Bounds on the lowest ²T₂ and ⁴T₁ levels of He₄⁵⁺ (regular tetrahedron, R = 1.25 bohr)

Three electrons move in the continuum around fixed nuclei: He(1), He(2), He(3) and He(4) form a regular tetrahedron of edge R, where R = 1.25. In atomic units Ĥ = h₁ + h₂ + h₃ + 1/r₁₂ + 1/r₁₃ + 1/r₂₃, with h = −∇²/2 − 2/r_He(1) − 2/r_He(2) − 2/r_He(3) − 2/r_He(4). Energies omit the nuclear repulsion, 6·4/1.25 = 19.2. The point group is Td, with He(1) at (0.44, 0.44, 0.44), He(2) at (−0.44, −0.44, 0.44), He(3) at (0.44, −0.44, −0.44) and He(4) at (−0.44, 0.44, −0.44). In each of the sectors ²T₂ (transforming like z) and ⁴T₁ (transforming like z(x² − y²)), the levels are E₀ ≤ E₁ ≤ …, with each multiplet counted once. Enclose E₀.

Bounds are rounded outwards (lower ones and ρ down, upper ones up). Percentage gaps come from the printed numbers.

The simplest bound unites the centres. With the hydrogen-like g_A = −∇²/2 − 8/r_A, h = (1/4)g_He(1) + (1/4)g_He(2) + (1/4)g_He(3) + (1/4)g_He(4), so dropping the repulsion and filling each g's shells gives at least −72 for doublets (1s² 2s) and −48 for quartets (1s 2s 2p). The states of h below −1.54 are counted by the eigenvalues above 1 of its Birman–Schwinger kernel. Expanding that in 2024 Sturmians, with a bound on the rest, shows that eigenvalue number 30 is at most 0.955, so there are only 29: 4×a₁ + 6×t₂ + 2×e + t₁. Gaussian orbitals |i⟩ approximate those, and 2×a₁ + 2×t₂ + e more allow for correlation. Bounds on their residuals prove h ≥ Σ eᵢ|i⟩⟨i| − 1.54(1 − P), where P projects on all 39. These are the main ones used below, with their radius about the centre of charge and their e:

orbital | √⟨r²⟩ | e
1a₁ | 0.808 | −7.970
1t₂ | 1.03 | −5.858
2a₁ | 1.69 | −3.680
2t₂ | 1.50 | −3.473
1e | 1.6 | −3.203
3t₂ | 2.2 | −2.744

Without repulsion a configuration has its bare energy, the sum of its e. Bazley's projection restores part of the repulsion: by Cauchy–Schwarz, 1/r₁₂ is at least the operator that is (Q r₁₂ Q)⁻¹ on a set Q of orbital pairs and 0 elsewhere. One use of it is to split Ĥ into pairs, as half the sum of hᵢ + hⱼ + 2/rᵢⱼ. Each term is then above −12.283 (³T₂) as a triplet and −13.830 (¹A₁) as a singlet. That gives (3/4)(−12.283 − 13.830) ≥ −19.585 for doublets, which have on average 3/2 pairs of each kind, and (3/2)(−12.283) ≥ −18.425 for quartets, whose three pairs are all triplets. With the three projected repulsions kept together, a state with an electron outside P is only known to lie above the other two electrons' bound plus that electron's −1.54. That is a ceiling on the bounds, at −14.840 − 1.54 = −16.380 for doublets and −13.042 − 1.54 = −14.582 for quartets. With all pairs in Q, the sectors with the lowest bounds are:

sector | lowest configuration | bare | configurations | E₀ ≥
²T₂ | (1a₁)² 1t₂ | −7.970 − 7.970 − 5.858 = −21.798 | 2651 | −18.997
²A₁ | 1a₁ (1t₂)² | −7.970 − 5.858 − 5.858 = −19.686 | 1005 | −17.272
²E | 1a₁ (1t₂)² | −7.970 − 5.858 − 5.858 = −19.686 | 1650 | −17.220
²T₁ | 1a₁ (1t₂)² | −7.970 − 5.858 − 5.858 = −19.686 | 2287 | −16.910
⁴T₁ | 1a₁ (1t₂)² | −7.970 − 5.858 − 5.858 = −19.686 | 1120 | −17.382
⁴T₂ | 1a₁ 1t₂ 2a₁ | −7.970 − 5.858 − 3.680 = −17.508 | 1178 | −15.528
⁴A₂ | (1t₂)³ | −5.858 − 5.858 − 5.858 = −17.574 | 349 | −15.333
⁴A₁ | 1a₁ 1t₂ 2t₂ | −7.970 − 5.858 − 3.473 = −17.301 | 408 | −15.318
⁴E | 1a₁ 1t₂ 2t₂ | −7.970 − 5.858 − 3.473 = −17.301 | 744 | −15.201

The next bare energies in ²T₂ are 1a₁ (1t₂)² at −19.686, (1a₁)² 2t₂ at −19.413 and (1a₁)² 3t₂ at −18.684. The next bare energies in ⁴T₁ are 1a₁ 1t₂ 2t₂ at −17.301, 1a₁ 1t₂ 1e at −17.031 and 1a₁ 1t₂ 3t₂ at −16.572. With Q limited to pairs of the lowest orbitals (39 s in all), the ceiling and the first two levels' bounds are:

orbitals | ²T₂ ceiling | E₀ ≥ | E₁ ≥ | ⁴T₁ ceiling | E₀ ≥ | E₁ ≥
4 | −16.473 | −19.218 | −18.407 | −14.649 | −17.555 | −16.583
5 | −16.444 | −19.176 | −18.378 | −14.634 | −17.530 | −16.568
8 | −16.442 | −19.154 | −17.647 | −14.627 | −17.512 | −16.291
13 | −16.432 | −19.114 | −17.227 | −14.614 | −17.467 | −15.338
18 | −16.425 | −19.100 | −17.212 | −14.609 | −17.457 | −15.326
29 | −16.420 | −19.085 | −17.194 | −14.605 | −17.443 | −15.302
33 | −16.399 | −19.050 | −17.158 | −14.595 | −17.421 | −15.281
39 | −16.380 | −18.997 | −17.117 | −14.582 | −17.382 | −15.261

For a normalized ψ of K symmetrized correlated Gaussians, λ = ⟨Ĥ⟩ is an upper bound and r = (Ĥ − λ)ψ is the residual. If λ < ρ ≤ E₁, then (Ĥ − E₀)(Ĥ − ρ) ≥ 0, which gives Temple's E₀ ≥ λ − ‖r‖²/(ρ − λ). Even with half its kinetic energy, h is certified to stay above −9.9. So with T the electrons' kinetic energy and any s > 0, Ĥ + c ≥ (T + s)/2 for c = 29.7 + s/2. Dividing the product by Ĥ + c discounts the residual's short wavelengths, and gives the weighted bound E₀ ≥ λ − μ(ρ + c)/(ρ − λ) for a certified μ ≥ 2⟨r|(T + s)⁻¹|r⟩. Both norms are rounded up far enough to cover the rounding of λ.

²T₂ has ρ = −17.117, s = 5 and c = 32.2:

K | λ | ‖r‖² | μ | Temple's bound | weighted bound | seconds
1 | −18.471 | 18.6 | 0.692 | −32.3 | −26.180 | 0.3
2 | −18.725 | 14.5 | 0.293 | −27.75 | −21.474 | 0.6
4 | −18.817 | 11.0 | 0.167 | −25.29 | −20.299 | 1.4
8 | −18.876 | 6.39 | 0.0707 | −22.51 | −19.483 | 3.7
16 | −18.906 | 4.00 | 0.0242 | −21.15 | −19.111 | 11
32 | −18.9153 | 2.87 | 0.00809 | −20.52 | −18.9832 | 36
64 | −18.9181 | 1.65 | 0.00281 | −19.835 | −18.9417 | 120

In the last row ρ − λ = 1.8011, so the weighted bound subtracts 0.00281·15.083/1.8011 ≤ 0.0236.

⁴T₁ has ρ = −15.261, s = 5 and c = 32.2:

K | λ | ‖r‖² | μ | Temple's bound | weighted bound | seconds
1 | −16.893 | 19.4 | 0.693 | −28.8 | −24.086 | 0.3
2 | −17.178 | 15.5 | 0.278 | −25.27 | −19.635 | 0.6
4 | −17.276 | 10.5 | 0.117 | −22.49 | −18.260 | 1.5
8 | −17.323 | 7.19 | 0.0460 | −20.81 | −17.701 | 3.8
16 | −17.340 | 4.82 | 0.0171 | −19.66 | −17.480 | 11
32 | −17.3469 | 2.27 | 0.00416 | −18.44 | −17.3807 | 36
64 | −17.34838 | 1.25 | 0.00114 | −17.948 | −17.35764 | 130

In the last row ρ − λ = 2.08738, so the weighted bound subtracts 0.00114·16.939/2.08738 ≤ 0.00926.

Here are the lower bounds together. In brackets is each one's gap to the best upper bound, relative to the ionization energy (the ion's ground energy, from a separate trial function, less this level's upper bound: −14.802 + 18.918 = 4.116 for ²T₂) and the mean electron repulsion (2.256 for ⁴T₁).

method | ²T₂ | ⁴T₁
united centres | −72 (1290%) | −48 (1359%)
bare | −21.798 (70%) | −19.686 (104%)
pairs | −19.585 (16%) | −18.425 (48%)
Bazley, 39 orbitals | −18.997 (1.9%) | −17.382 (1.5%)
Temple | −19.835 (22%) | −17.948 (27%)
weighted | −18.9417 (0.57%) | −17.35764 (0.41%)
E₀ ∈ | [−18.9417, −18.9181] | [−17.35764, −17.34838]

⁴T₁ − ²T₂ is in [1.56046, 1.59332], and the first row whose bound on ⁴T₁ proves that order is "pairs". Adding 19.2 for the centres puts ²T₂ above 0.258, at least 6.258 above separated ground-state He⁺ + He⁺ + He⁺ + He²⁺ (−2 − 2 − 2 = −6). Adding 19.2 for the centres puts ⁴T₁ above 1.842, at least 7.842 above separated ground-state He⁺ + He⁺ + He⁺ + He²⁺. The lowest doublet is ²T₂, as the same methods give ²A₁ ≥ −17.272, ²E ≥ −17.220, ²T₁ ≥ −16.910 and at least −16.380 in every other sector. The lowest quartet is ⁴T₁, as the same methods give ⁴T₂ ≥ −15.528, ⁴A₂ ≥ −15.333, ⁴A₁ ≥ −15.318 and at least −15.201 in every other sector. The last trial functions have these means, which are not bounds (Σ runs over the electrons or their pairs, and equivalent centres are averaged):

state | kinetic energy | r₁₂ | Σ1/rᵢⱼ | Σ1/r_He(1)
²T₂ | 7.099 | 1.35 | 2.702 | 3.590
⁴T₁ | 8.633 | 1.50 | 2.256 | 3.530